Exactly solvable pieces for the spin-1/2 Heisenberg model on the square-octagon lattice, J = (1/2, 1)

Spins 1/2 sit on the infinite square-octagon lattice (4.8²). Its 2D cell has four sites (A1 to A4), and A4(0,−1) is A4 shifted by (0,−1) cells. Each cell's six bonds form two symmetry classes:
class 1, J₁ = 1/2: A1–A2, A1–A3, A2–A4, A3–A4 (making squares)
class 2, J₂ = 1: A1–A4(0,−1), A2–A3(1,0) (making dimers)
H = Σ J Sᵢ·Sⱼ counts each bond once, with ħ = 1. Bound the ground-state energy per site, e.

Decimal bounds are rounded outwards (lower ones down, upper ones up). Gaps and percentages come from the printed numbers.

Let cₖ be the mean of ⟨S·S⟩ over class k. The classes have 1 and 1/2 bonds per site, so e = (1/2)c₁ + (1/2)c₂. An operator inequality on a small piece, averaged over its symmetry copies, constrains c₁ and c₂ in any state. Minimizing e under such constraints gives a lower bound. A piece's sites are numbered as listed, and a sum of spins shares its letter with its quantum number.

Single bonds allow −3/4 ≤ c₁, c₂ ≤ 1/4, so e ≥ −3/4, with the optimum c = (−3/4, −3/4).

Stars.
(a) On the two-arm star {A1, A2, A4(0,−1)}, K = S₂+S₃ and T = S₁+K give S₁·K = (1/2)T(T+1) − (1/2)K(K+1) − 3/8, with minimum −1 at (K, T) = (1, 1/2) (next 0 at (0, 1/2), then 1/2 at (1, 3/2)). Its bonds 1–2 (class 1) and 1–3 (class 2) give c₁ + c₂ ≥ −1, which the last optimum's −3/2 violates.
By (a), e = (1/2)(c₁ + c₂) ≥ −1/2, now at c = (−1/4, −3/4).

Complete multipartite pieces.
(b) On the square {A1, A4, A2, A3} (opposite corners first), K = S₁+S₂, L = S₃+S₄ and T = K+L give K·L = (1/2)T(T+1) − (1/2)L(L+1) − (1/2)K(K+1), with minimum −2 at (K, L, T) = (1, 1, 0) (next −1 at (1, 1, 1)). Its four bonds of class 1 give 4c₁ ≥ −2, which the last optimum's −1 satisfies.
They gain nothing, as c = (−1/4, −3/4) still satisfies the one inequality kept for these pieces.

Trial states give upper bounds.
Put A2 and A3 down and A1 and A4 up, reversing with each step along the first or second axis. Then 4 of 4 and 2 of 2 bonds are antiparallel, so c = (−1/4, −1/4) and e ≤ −1/4 = −0.25.
On each antiparallel bond, with i up and j down, now apply exp(−2iθ SˣᵢSʸⱼ), and write s = sin θ, u = cos θ. These gates commute, and a partner of spin S shortens a site's mean spin by u^(2S). Summing 2S over a site's partners gives m = 3. With g = uᵐ⁻¹, a gated bond's ⟨S·S⟩ is multiplied by gᵢgⱼ + s(gᵢ + gⱼ):
  c₁ = −(1/4)u⁴ − (1/2)su²
  c₂ = −(1/4)u⁴ − (1/2)su²
At s = 0.36, c ≈ (−0.34607, −0.34607) and e ≤ −0.3460.
Or isolate the bonds {A1, A4(0,−1)} and {A2, A3(1,0)}, repeated in every cell. Rotation-averaged ground states make all other bonds vanish. So e ≤ (−2 × 3/4)/4 = −3/8 = −0.375.

Each row keeps the pieces above it, except in the last column. Gaps run from the exact fractions above to the −3/8 of the product of pieces, relative to its magnitude.
pieces added | inequalities kept for these pieces (the strongest for each left side) | e ≥ | gap | e ≥ from these and single bonds
single bonds | 4 | −0.7500 | 100% | −0.7500
stars | 3 | −0.5000 | 33% | −0.5000
complete multipartite pieces | 1 | −0.5000 | 33% | −0.6250
The last column also rests on:
  for complete multipartite pieces, e = (1/2)c₂ + (1/8)(4c₁) ≥ −3/8 − 1/4 = −5/8
Of the inequalities kept in all rows together, two aren't printed above, as no bound in the table needs them.

So −0.5000 ≤ e ≤ −0.3750. With e ≤ −3/8, the inequalities above force −0.500 ≤ c₁ ≤ 0.000; c₂ ≤ −0.250.

Varying J₁ alone also uses:
  2c₁ + c₂ ≥ −5/4, from equal weights on the three-arm star {A1, A2, A3, A4(0,−1)}
The bound is then a broken line:
J₁ | optimal c | e ≥
0 to 1 | (−1/4, −3/4) | −3/8 − (1/4)J₁
1 to 2 | (−1/2, −1/4) | −1/8 − (1/2)J₁